The occupation of 11a″ in norbornene from density matrices under an energy cap

Norbornene, C₇H₁₀, has the SMILES C1=CC2CCC1C2, whose order numbers its heavy atoms. The conformer taken has these (x, y, z) in Å and their images under x → −x: C1 (−0.67, 0.53, 1.39), C3 (1.13, −0.31, 0.21), C4 (0.78, 0.51, −1.08), C7 (0, −1.37, 0.18), H on C1 (−1.33, 1.12, 2.02), H on C3 (2.16, −0.68, 0.24), H on C4 (1.21, 1.52, −1.05), H on C4 (1.18, 0.01, −1.97), H on C7 (0, −1.98, −0.74), H on C7 (0, −2.02, 1.05). Ĥ is the Coulomb Hamiltonian of 8 electrons (44 more are frozen) in 8 orbitals: 15a′² 9a″² 10a″² 16a′² of Hartree–Fock (RHF) in cc-pVDZ, and the lowest 4 of the 19 virtual combinations closest to the STO-3G space. Its rounded integrals define a finite-basis problem, not the continuum one. Energies are in mEh, with totals counted from E(RHF) = −270.881 Eh. The Fock levels are 15a′ −464, 9a″ −449, 10a″ −428 (28% on H), 16a′ −335, 11a″ 288, 17a′ 515 (33% on H), 18a′ 533 and 12a″ 540 (27% on C7). Percentages are uncertified weights of orbitals on atoms (all H together) and, below, of vectors in excitations i → a of the RHF determinant (only the largest are listed).

ψ is the lowest of 900 ¹A′ states (in Cs), and A is the occupation of 11a″, the number of electrons in that orbital. Operators are projected on these states. Enclose ⟨A⟩ in ψ by semidefinite programs over the 580 elements of the one- and two-electron density matrices, given the electron number N, the spin S and an upper bound U on the energy. Bounds are rounded outwards. Widths are taken from the printed bounds; other table entries, intermediate steps and diagnostics use unrounded values.

The one-electron matrix of A has the rounded eigenvalues 0 (×7), 1. Filling the unrounded ones from either end with 4 pairs gives A₋ = 0 ≤ A ≤ A₊ = 2. Every state has ⟨O†O⟩ ≥ 0 for O ~ aa (D), a†a† (Q) and a†a (G), and ⟨O†O + OO†⟩ ≥ 0 for aaa (T1) and a†aa (T2). For O ~ a†a that keep its spin and spatial symmetry, the eigenstate ψ also obeys 12 Brillouin equations ⟨[Ĥ, O]⟩ = 0 (B) and, being the lowest, stability, ⟨[O†, [Ĥ, O]]⟩ ≥ 0 (St). So ⟨A⟩ lies between the extremes of A over all density matrices that pass these tests and have ⟨Ĥ⟩ ≤ U; no gap is needed. With U = −24.33, from full CI, verified dual solutions give these intervals, whose widths are in units of 0.0510, the distance from RHF's 0 to the uncertified true 0.0510:
conditions | largest block | seconds | energy ≥ | ⟨A⟩ | width
D and occupations ≤ 2 | 20 | 0.32 | −895 | [A₋, A₊] | 39
DQ | 20 | 0.57 | −55 | [0.00, 0.26] | 5.1
DQG | 32 | 1.0 | −27.0 | [0.020, 0.098] | 1.5
DQG + B | 32 | 0.99 | −27.0 | [0.020, 0.098] | 1.5
DQG + T1 + T2 | 256 | 34 | −24.358 | [0.0472, 0.0550] | 0.15
DQG + T1 + T2 + B | 256 | 37 | −24.358 | [0.0472, 0.0550] | 0.15

B removes under 3% of the DQG width. It cannot raise the energy bound, since the relaxed set is closed under orbital rotations. T1 and T2 take the distance from that bound to U from 2.67 to 0.028, for which a square-root law predicts a width of 0.078×√(0.028/2.67) ≈ 0.0080; it is 0.0078. Keeping occupations between 0 and 2, DQG + B gives [0.018, 0.106] without D, [0.017, 0.106] without Q and [0.00, 0.26] without G.

On states of this N and S, with the squares O†O sorted by O's spin, the DQG certificates read, with rounded multipliers, A − 0.020 ⪰ 0.00451(U − Ĥ) + squares, whose mean in ψ includes 54% from singlet G, 17% from triplet G and 12% from singlet D; and 0.098 − A ⪰ 0.00986(U − Ĥ) + squares, whose mean in ψ includes 57% from singlet G, 17% from triplet G and 11% from singlet D. DQG's extreme one-electron density matrices (uncertified) differ most in:
element | of A | at the minimum | in ψ | at the maximum
11a″ | 1 | 0.021 | 0.051 | 0.097
16a′ | 0 | 1.980 | 1.950 | 1.906
15a′–16a′ | 0 | 0.003 | 0.008 | 0.015
10a″–11a″ | 0 | 0.002 | 0.003 | 0.006
The minimum has |⟨[Ĥ, O]⟩| = 0.80 for the rotation of 10a″ into 11a″, and a violated doublet T2 condition, led by a†(15a′) a(15a′) a(12a″). The maximum has |⟨[Ĥ, O]⟩| = 1.2 for the rotation of 10a″ into 11a″, and a violated doublet T2 condition, led by a†(15a′) a(15a′) a(12a″).

Looser caps give these intervals, beside the extremes over genuine states under the same cap:
cap U | all ¹A′ states (uncertified) | DQG | DQG + B | DQG + B + St
none | – | [A₋, A₊] | [A₋, A₊] | [A₋, A₊]
0 (RHF) | [0.00, 0.23] | [A₋, 0.25] | [A₋, 0.25] | [A₋, 0.25]
−24.1 (CISD) | [0.040, 0.063] | [0.019, 0.100] | [0.019, 0.100] | [0.019, 0.100]
−24.33 (full CI) | [0.0495, 0.0525] | [0.020, 0.098] | [0.020, 0.098] | [0.020, 0.098]